Ising model on the Shastry–Sutherland lattice, with J₁, J₂, J₄, J₅, J₇ and J₈

The infinite Shastry–Sutherland lattice has sites (1,−2), (−2,−1), (2,1), (−1,2), repeated with periods (6,0) and (0,6), with metric R² = x² + y². Each site has a spin σ = ±1, and H = Σ J σᵢσⱼ, counting each pair once, with couplings labelled by symmetry class.

class | R² | example | pairs per site
1 | 8 | (4,−1) to (2,1) | 1/2
2 | 10 | (2,1) to (−1,2) | 2
4 | 32 | (1,−2) to (5,2) | 1/2
5 | 34 | (1,−2) to (−4,1) | 2
7 | 58 | (−5,−2) to (2,1) | 2
8 | 68 | (4,−1) to (−4,1) | 1

Bound the ground-state energy per site, E₀, for (J₁, J₂, J₄, J₅, J₇, J₈) = (−4, −1, 2, 2, −2, −3), (3, −2, 2, −2, 1, 1), (3, −2, 1, 1, −1, −1) and (3, 1, 2, 1, 2, 2).

With spatial averages C = ⟨σᵢσⱼ⟩, the energy per site is E = (1/2)J₁C₁ + 2J₂C₂ + (1/2)J₄C₄ + 2J₅C₅ + 2J₇C₇ + J₈C₈. An inequality that holds in every state of a small cluster can be averaged over all the cluster's symmetry images. That makes it a linear constraint on these moments in any configuration, periodic or not. Below, a, b, c, … are the values on a cluster's sites, in order, and brackets give the classes of their pairs. Each step adds a constraint that the last optimum violates, and minimizes E again. The steps were picked from a wider search, with the final certificate known.

For (−4, −1, 2, 2, −2, −3), E = −2C₁ − 2C₂ + C₄ + 4C₅ − 4C₇ − 3C₈. Term by term, E ≥ −16 at the moments (C₁, C₂, C₄, C₅, C₇, C₈) = (1, 1, −1, −1, 1, 1).
On the triangle a (4,−1), b (2,1), c (−1,2) [ab in class 1; bc in 2; ac in 5], ⟨(a−b+c)²⟩ = 3 − 2C₁ − 2C₂ + 2C₅ ≥ 1, as the sum is odd, so L₁ = 1 − C₁ − C₂ + C₅ ≥ 0. It was −2 at the last optimum; now linear programming gives E ≥ −12 at (1, −1, −1, −1, 1, 1).
On the triangle a (1,−2), b (5,2), c (−2,5) [ab in 4; ac, bc in 7], (a+b−c)² ≥ 1 gives L₂ = 1 + C₄ − 2C₇ ≥ 0. It was −2; now E ≥ −10 at (1, −1, 1, −1, 1, 1).
On (1,−2), (2,1), (−2,5) [ab in 2; bc in 4; ac in 7], (a+b−c)² ≥ 1 gives L₃ = 1 + C₂ − C₄ − C₇ ≥ 0. It was −2, but (−1, 1, 1, −1, 1, 1) still reaches −10.
On (−1,−4), (2,1), (1,4) [bc in 2; ab in 5; ac in 8], (a+b−c)² ≥ 1 gives L₄ = 1 − C₂ + C₅ − C₈ ≥ 0. It was −2; now E ≥ −26/3 at (1, −1, −1/3, −1, 1/3, 1).
On (1,−2), (2,1), (5,2) [ab, bc in 2; ac in 4], (a+b+c)² ≥ 1 gives L₅ = 1 + 2C₂ + C₄ ≥ 0. It was −4/3; now E ≥ −8 at (1, −1/2, 0, −1/2, 1/2, 1).
On a (2,1), b (4,−1), c (−4,1), d (−5,−2) [ab in 1; cd in 2; da in 7; bc in 8], one of a = b, b = c, c ≠ d, d = a must fail. Their failure rates obey (1 − C₁)/2 + (1 − C₈)/2 + (1 + C₂)/2 + (1 − C₇)/2 ≥ 1, or L₆ = 2 − C₁ + C₂ − C₇ − C₈ ≥ 0. It was −1; now E ≥ −15/2 at (1/2, −1/2, 0, −1, 1/2, 1/2).
On a (−2,−1), b (5,2), c (4,−1), d (1,4) [bc in 2; cd, da in 5; ab in 7], one of a = b, b ≠ c, c ≠ d, d ≠ a must fail. Their failure rates obey (1 − C₇)/2 + (1 + C₂)/2 + 2(1 + C₅)/2 ≥ 1, or L₇ = 2 + C₂ + 2C₅ − C₇ ≥ 0. It was −1; now E ≥ −36/5 at (3/5, −1/5, 1/5, −3/5, 3/5, 3/5).
The certificate is E + 36/5 = (6/5)L₁ + (13/10)L₂ + (3/10)L₃ + (11/5)L₄ + (4/5)L₆ + (3/10)L₇, in which no term is negative. From above, a search of periodic cells suggests σ = +1 only where x − y ≡ 0, 1 mod 5 (20-site cell). Per cell 2 of 10, 24 of 40, 4 of 10, 32 of 40, 8 of 40 and 4 of 20 pairs are antiparallel, which matches the optimum, so E₀ = −36/5.
Relative to the ordering energy (a uniformly random configuration’s energy minus this one’s), 36/5, the gap went 122%, 67%, 39%, 39%, 20%, 11%, 4.2%, 0, and dropping one constraint reopens it to 11% (L₁), 32% (L₂), 4.2% (L₃), 39% (L₄), 11% (L₆) or 4.2% (L₇). For general couplings the multipliers are (2J₅ + 4J₈ − 3J₁ − 6J₂ − J₄ − 2J₇)/10 on L₁, (J₁ − 8J₂ + 2J₄ − 4J₅ − 16J₇ + 2J₈)/20 on L₂, (J₁ − 8J₂ − 8J₄ − 4J₅ − 16J₇ + 2J₈)/20 on L₃, (2J₁ − 6J₂ − J₄ + 2J₅ − 2J₇ − 6J₈)/10 on L₄, (6J₂ + J₄ + 2J₇ − 2J₁ − 2J₅ − 4J₈)/10 on L₆ and (J₁ + 12J₂ + 2J₄ + 16J₅ + 4J₇ + 2J₈)/20 on L₇. Varying J₄ alone, the proof holds for −1 ≤ J₄ ≤ 11/4. Below −1 the structure is beaten by σ = +1 everywhere, with moments (1, 1, 1, 1, 1, 1).

For (3, −2, 2, −2, 1, 1), E = (3/2)C₁ − 4C₂ + C₄ − 4C₅ + 2C₇ + C₈. With L₁ to L₇, E ≥ −27/2 at (−1, 1, −1, 1, −1, −1).
On (2,1), (−1,2), (1,4) [bc in 1; ab, ac in 2], (b+c−a)² ≥ 1 gives L₈ = 1 + C₁ − 2C₂ ≥ 0. It was −2; now E ≥ −21/2 at (1, 1, −1, 1, −1, −1).
On the sites of L₂, (a+b+c)² ≥ 1 gives L₉ = 1 + C₄ + 2C₇ ≥ 0. It was −2; now E ≥ −17/2 at (1, 1, −1, 1, 0, −1).
On (4,−1), (−4,1), (1,4) [ac, bc in 5; ab in 8], (a+b−c)² ≥ 1 gives L₁₀ = 1 − 2C₅ + C₈ ≥ 0. It was −2; now E ≥ −13/2 at (1, 1, −1, 1, 0, 1).
On the sites of L₅, (a−b+c)² ≥ 1 gives L₁₁ = 1 − 2C₂ + C₄ ≥ 0. It was −2, but (1, 1, 1, 1, −1, 1) still reaches −13/2.
On the sites of L₃, (a−b+c)² ≥ 1 gives L₁₂ = 1 − C₂ − C₄ + C₇ ≥ 0. It was −2; now E ≥ −6 at (0, 1/2, 0, 1, −1/2, 1).
On (4,−1), (−1,2), (1,4) [bc in 1; ab, ac in 5], (b+c−a)² ≥ 1 gives L₁₃ = 1 + C₁ − 2C₅ ≥ 0. It was −1; now E ≥ −5 at (0, 1/2, 0, 1/2, −1/2, 0).
On a (1,−2), b (4,−1), c (2,1), d (−1,2), e (5,2), f (1,4), g (−2,5), add these lines, whose means follow the arrows:
  2bc + df → 3C₁
  −(ab + ac + be + cd + ce + cf + dg + fg) → −8C₂
  ae → C₄
  −(bd + bf) → −2C₅
  ag + eg → 2C₇
Over 2⁷ states the least sum is −4, so L₁₄ = 4 + 3C₁ − 8C₂ + C₄ − 2C₅ + 2C₇ ≥ 0. It was −2; now E ≥ −9/2 at (1, 1/2, 0, 1, −1/2, 1).
On a (−1,−4), b (1,−2), c (4,−1), d (−4,1), e (2,1), f (−1,2), g (1,4), k (4,5), add:
  ab + ce + fg → 3C₁
  −(bc + df + ef + eg) − 3gk → −7C₂
  −(ae + bd + cf + cg + dg) − 2(ac + ad + fk) → −11C₅
  4bk → 4C₇
  2cd + ag → 3C₈
  ek − bf → 0, in a further class 3, with R² = 20
  af + de − 2bg → 0, in a further class 6, with R² = 36
Over 2⁸ states the least sum is −8, so L₁₅ = 8 + 3C₁ − 7C₂ − 11C₅ + 4C₇ + 3C₈ ≥ 0. It was −5/2; now E ≥ −71/18 at (−1/9, 2/9, −5/9, 4/9, −2/9, −1/9).
On a (1,−2), b (−1,2), c (5,2), d (1,4), e (−2,5) [bd in 1; be, de in 2; ab, cd in 3; ac in 4; ad, bc in 6; ae, ce in 7], ⟨(a−b+c−d+e)²⟩ = 5 + 2C₁ − 4C₂ + 2C₄ + 4C₇ − 4C₃ − 4C₆ ≥ 1, so 2 + C₁ − 2C₂ + C₄ + 2C₇ − 2C₃ − 2C₆ ≥ 0. On a (1,−2), b (4,−1), c (−4,1), d (−1,2), e (1,4) [de in 1; ab, cd in 2; ad in 3; ac, bd, be, ce in 5; ae in 6; bc in 8], ⟨(a−b−c+d+e)²⟩ = 5 + 2C₁ − 4C₂ − 8C₅ + 2C₈ + 2C₃ + 2C₆ ≥ 1, so 2 + C₁ − 2C₂ − 4C₅ + C₈ + C₃ + C₆ ≥ 0. Adding these two with weights 1 and 2 cancels C₃ and C₆ and leaves L₁₆ = 6 + 3C₁ − 6C₂ + C₄ − 8C₅ + 2C₇ + 2C₈ ≥ 0. It was −4/9; now E ≥ −23/6 at (1/9, 1/3, −1/3, 1/3, −1/3, −1/3).
The certificate is E + 23/6 = (1/3)L₉ + (1/3)L₁₁ + (1/12)L₁₄ + (1/6)L₁₅ + (1/4)L₁₆. Take σ = −1 only at (4,−7), (5,−4), (1,−2), (−2,−1), (4,−1), (−10,1), (−4,1), (2,1), (−7,2), (−1,2), (5,2), (1,4), with periods (6,6), (18,−18) (24-site cell). Per cell 4 of 12, 16 of 48, 8 of 12, 8 of 48, 32 of 48 and 4 of 24 pairs are antiparallel, and the moments are (1/3, 1/3, −1/3, 2/3, −1/3, 2/3), so E₀ = −23/6.
Relative to the ordering energy, 23/6, the gap went 252%, 174%, 122%, 70%, 70%, 57%, 30%, 17%, 2.9%, 0, and dropping one constraint reopens it to 17% (L₉), 7.0% (L₁₁), 4.3% (L₁₄), 4.3% (L₁₅) or 2.9% (L₁₆). The simpler choice of σ = −1 only where y ≡ 1, 2, 4, 7, 17, 20, 22, 23 mod 24 (16-site cell) has moments (1/2, 1/4, −1/2, 3/4, −1/4, 1/2), so the certificate's nonzero term is L₁₄ = 1, and it lies (1/12)·1 = 1/12 above the lower bound.

For (3, −2, 1, 1, −1, −1), E = (3/2)C₁ − 4C₂ + (1/2)C₄ + 2C₅ − 2C₇ − C₈. With L₁ to L₁₆, E ≥ −23/5 at (−1/5, 2/5, 3/5, −4/5, 4/5, −1/5).
On the sites of L₁₃, (a+b+c)² ≥ 1 gives L₁₇ = 1 + C₁ + 2C₅ ≥ 0. It was −4/5; now E ≥ −13/3 at (0, 1/2, 2/3, −1/2, 5/6, 0).
On a (−2,−1), b (1,−2), c (8,1), d (1,4) [ab in 2; da in 5; bc, cd in 7], one of a = b, b = c, c = d, d ≠ a must fail. Their failure rates obey (1 − C₂)/2 + 2(1 − C₇)/2 + (1 + C₅)/2 ≥ 1, or L₁₈ = 2 − C₂ + C₅ − 2C₇ ≥ 0. It was −2/3; now E ≥ −4 at (−1/2, 1/4, 1/2, −1/4, 3/4, 1/2).
On a (1,−2), b (−2,−1), c (4,−1), d (−4,1), e (2,1), f (5,2), g (−2,5), add:
  bd + ce → 2C₁
  ab − (ac + ae + ef) → −2C₂
  ad → C₅
  −2fg − 3bf → −5C₇
  −cd → −C₈
  2bg − (bc + de) → 0, in class 6
Over 2⁷ states the least sum is −5, so L₁₉ = 5 + 2C₁ − 2C₂ + C₅ − 5C₇ − C₈ ≥ 0. It was −1, but (−1/4, 3/8, 1/4, −3/8, 5/8, 1/4) still reaches −4.
On a (1,−2), b (−2,−1), c (4,−1), d (−4,1), e (2,1), f (−1,2), g (5,2), k (1,4), l (−2,5), add:
  2(ce + fk) + bd → 5C₁
  ef − (bf + cg + eg + ek) − 2(ae + fl + kl) − 3ac − 4df → −16C₂
  ag + el → 2C₄
  3(ad + cf) + ck − dk → 6C₅
  −(al + bg) − 2gl → −4C₇
  −4cd → −4C₈
  dl + gk − 2af → 0, in class 3
  bl + fg − 2de → 0, in class 6
Over 2⁹ states the least sum is −11, so L₂₀ = 11 + 5C₁ − 16C₂ + 2C₄ + 6C₅ − 4C₇ − 4C₈ ≥ 0. It was −3/2; now E ≥ −11/3 at (−1/3, 1/3, 1/3, −1/3, 2/3, 0).
The certificate is E + 11/3 = (1/18)L₂ + (1/6)L₁₇ + (2/9)L₁₈ + (1/9)L₁₉ + (2/9)L₂₀. Take σ = −1 only at (5,−4), (1,−2), (−2,−1), (2,1), (8,1), (14,1), (−1,2), (5,2), (1,4), (−8,5), (−2,5), (1,10), with periods (6,6), (18,−18) (24-site cell). Per cell 8 of 12, 16 of 48, 4 of 12, 32 of 48, 8 of 48 and 12 of 24 pairs are antiparallel, which matches the optimum, so E₀ = −11/3.
Relative to the ordering energy, 11/3, the gap went 25%, 18%, 9.1%, 9.1%, 0, and dropping one constraint reopens it to 2.0% (L₂), 6.1% (L₁₇), 3.6% (L₁₈), 2.3% (L₁₉) or 9.1% (L₂₀). For general couplings the multipliers are (J₁ + 2J₂ + 8J₄ − 2J₅ − 2J₇ + 6J₈)/18 on L₂, (J₁ − 2J₂ − 2J₅ + 5J₈)/4 on L₈, (2J₁ + 4J₂ + J₄ + 8J₅ + 2J₇ + 3J₈)/12 on L₁₇, (10J₅ + 15J₈ − 5J₁ − 10J₂ − 4J₄ − 8J₇)/18 on L₁₈, (J₁ + 2J₂ − J₄ − 2J₅ − 2J₇ − 3J₈)/9 on L₁₉ and (J₄ + 2J₅ + 2J₇ − J₁ − 2J₂ − 6J₈)/36 on L₂₀. Varying J₄ alone, the proof holds for 7/8 ≤ J₄ ≤ 2. Above 2 the structure is beaten by σ = −1 only where 3x − y ≡ 1, 11 mod 12 (8-site cell), with moments (−1, 0, −1, 0, 0, 1).

For (3, 1, 2, 1, 2, 2), E = (3/2)C₁ + 2C₂ + C₄ + 2C₅ + 4C₇ + 2C₈. With L₁ to L₂₀, E ≥ −17/2 at (−1, −1, 1, 0, −1, −1).
On the sites of L₄, (a+b+c)² ≥ 1 gives L₂₁ = 1 + C₂ + C₅ + C₈ ≥ 0. It was −1; now E ≥ −13/2 at (−1, −1, 1, 0, −1, 0).
On the sites of L₈, (a+b+c)² ≥ 1 gives L₂₂ = 1 + C₁ + 2C₂ ≥ 0. It was −2; now E ≥ −497/86 at (−41/43, −1/43, 15/43, −1/43, −29/43, −41/43).
On a (−4,1), b (−5,4), c (2,1), d (4,−1) [cd in 1; ab in 2; bc in 7; da in 8], one of a = b, b ≠ c, c ≠ d, d ≠ a must fail. Their failure rates obey (1 − C₂)/2 + (1 + C₇)/2 + (1 + C₁)/2 + (1 + C₈)/2 ≥ 1, or L₂₃ = 2 + C₁ − C₂ + C₇ + C₈ ≥ 0. It was −24/43; now E ≥ −11/2 at (−5/7, −1/7, 3/7, −1/7, −5/7, −5/7).
On a (−1,2), b (1,4), c (8,1), d (10,−7), e (2,−5) [ab in 1; bc, ea in 7; cd, de in 8], one of a ≠ b, b ≠ c, c ≠ d, d ≠ e, e ≠ a must fail. Their failure rates obey (1 + C₁)/2 + 2(1 + C₇)/2 + 2(1 + C₈)/2 ≥ 1, or L₂₄ = 3 + C₁ + 2C₇ + 2C₈ ≥ 0. It was −4/7; now E ≥ −21/4 at (−1/2, −1/4, 1/2, −1/4, −3/4, −1/2).
On (2,−5), (−1,2), (1,4) [bc in 1; ab in 7; ac in a further class 11, with R² = 82], (a+b+c)² ≥ 1 gives 1 + C₁ + C₇ + C₁₁ ≥ 0. On (2,−5), (8,1), (−1,2) [ac in 7; ab in a further class 9, with R² = 72; bc in 11], (a−b+c)² ≥ 1 gives 1 + C₇ − C₉ − C₁₁ ≥ 0. On a (4,−1), b (−4,1), c (−1,2), d (1,4), e (2,7) [cd in 1; bc, de in 2; ac, ad, bd, ce in 5; ab, ae in 8; be in 9], ⟨(a+b+c+d+e)²⟩ = 5 + 2C₁ + 4C₂ + 8C₅ + 4C₈ + 2C₉ ≥ 1, so 2 + C₁ + 2C₂ + 4C₅ + 2C₈ + C₉ ≥ 0. Adding these three cancels C₉ and C₁₁ and leaves 4 + 2C₁ + 2C₂ + 4C₅ + 2C₇ + 2C₈ ≥ 0, or L₂₅ = 2 + C₁ + C₂ + 2C₅ + C₇ + C₈ ≥ 0. It was −1/2; now E ≥ −49/10 at (−1/5, −2/5, 3/5, 0, −4/5, −3/5).
The certificate is E + 49/10 = (6/5)L₉ + (1/5)L₁₂ + (3/5)L₂₁ + (9/20)L₂₂ + (7/20)L₂₄ + (7/10)L₂₅. Take σ = −1 only where y ≡ 1, 2, 5, 7, 11 mod 15 (20-site cell). Per cell 6 of 10, 28 of 40, 2 of 10, 20 of 40, 36 of 40 and 16 of 20 pairs are antiparallel, which matches the optimum, so E₀ = −49/10.
Relative to the ordering energy, 49/10, the gap went 73%, 33%, 18%, 12%, 7.1%, 0, and dropping one constraint reopens it to 33% (L₉), 2.0% (L₁₂), 12% (L₂₁), 12% (L₂₂), 3.2% (L₂₄) or 7.1% (L₂₅). As C₁ = −1/5 − (2/5)L₉ − (2/5)L₁₂ − (6/5)L₂₁ + (1/10)L₂₂ + (3/10)L₂₄ + (3/5)L₂₅, any configuration within ε of E₀ has −1/5 − 2ε ≤ C₁ ≤ −1/5 + (6/7)ε.

The searches whose results were kept took 1 s.